Slowest relaxation of a stirred mixture of 2 species

N particles react by
2A ⇌ A + B, k = 4 forward, 6 back
2A ⇌ 2B, k = 4 forward, 9 back
A + B ⇌ 2B, k = 4 forward, 6 back
at rates k·nn′/N, or k·n(n − 1)/N for like reactants. Bound the master equation's least nonzero decay rate Δ, over all compositions, as N → ∞.

All bounds are rounded outwards (lower ones down, upper ones up). The percentage width comes from the printed bounds.

Write dp/dt = −Hp/N. Detailed balance holds at A:B = 3:2, so H is similar to a sum of positive terms hᵢⱼ, one for each pair of particles. Two particles: H = [[16,−6,−18], [−8,10,−12], [−8,−4,30]] on AA,AB,BB. So a pair term has norm at most 37.166.

Upper bounds. The fractions obey a′ = −12a² + 2ab + 24b², b′ = 12a² − 2ab − 24b². Near an equilibrium, linear observables are eigenfunctions up to an error of order 1/√N, so each nonzero eigenvalue x of the linearized dynamics is at least Δ. Its matrix is minus the Jacobian. For example, by composition A:B,
3:2 has [[68,−102], [−68,102]]/5, x(x − 34) = 0, so Δ ≤ 34.

Lower bounds. H² sums products of pair terms that coincide (≥ 0), share one particle (T) or are disjoint (R ≥ 0). If T + tR ≥ κH for n particles and some fixed t, averaging over the n-subsets of N particles gives T + tR(n − 3)/(N − 3) ≥ κH(N − 2)/(n − 2). For large N the left side is at most H², so Δ ≥ κ/(n − 2). For n = 3, κ is the least generalized eigenvalue away from the zero mode. On the class of connected states on which H acts:
AAA,AAB,ABB,BBB: H = [[48,−12,−18,0], [−24,36,−24,−54], [−24,−16,50,−36], [0,−8,−8,90]], T = [[1680,−552,−720,1296], [−1104,1560,−696,−3672], [−960,−464,2120,−3168], [384,−544,−704,5544]], 3κ³ − 406κ² + 17328κ − 236320 = 0, κ = 30.93
So Δ ≥ 30.9.
For n = 4, t = 1, κ is the least generalized eigenvalue away from the zero mode. On the class of connected states on which H acts:
AAAA,AAAB,AABB,ABBB,BBBB: H = [[96,−18,−18,0,0], [−48,78,−36,−54,0], [−48,−36,86,−54,−108], [0,−24,−24,120,−72], [0,0,−8,−12,180]], T + R = [[8256,−2232,−1872,1944,1944], [−5952,7608,−3072,−6480,7776], [−4992,−3072,9392,−6624,−20304], [2304,−2880,−2944,13992,−16992], [384,576,−1504,−2832,27576]], κ = 65.01
So Δ ≥ 32.5.

Lower bounds on Δ as n grows. Knabe's version uses only the n-particle gap ε and the pair term's norm, and the other columns are κ/(n − 2):
n | largest matrix | gap ε of H ≥ | Knabe (ε − 37.166)/(n − 2) | t = 0 | t = 1 | t = 100 | seconds
3 | 4 | 55.35 | 18.184 | 30.9 | 30.9 | 30.9 | 0.01
4 | 5 | 98.85 | 30.842 | 31.1 | 32.5 | 33.971 | 0.02
5 | 6 | 133.7 | 32.178 | 31.2 | 33.02 | 33.985 | 0.01
7 | 8 | 202.1 | 32.9868 | 31.2 | 33.42 | 33.9929 | 0.02
10 | 11 | 304.3 | 33.3 | 31.2 | 33.64 | 33.9959 | 0.01
15 | 16 | 474.4 | 33.6 | 31.2 | 33.78 | 33.9976 | 0.02
25 | 26 | 814.4 | 33.7 | 31.2 | 33.87 | 33.9987 | 0.02

So 33.9987 ≤ Δ ≤ 34, a width of 0.0038% of the upper bound. A worst state (uncertified) at n = 25, t = 100 has mean composition 59:41%, against 60:40% for the best equilibrium above.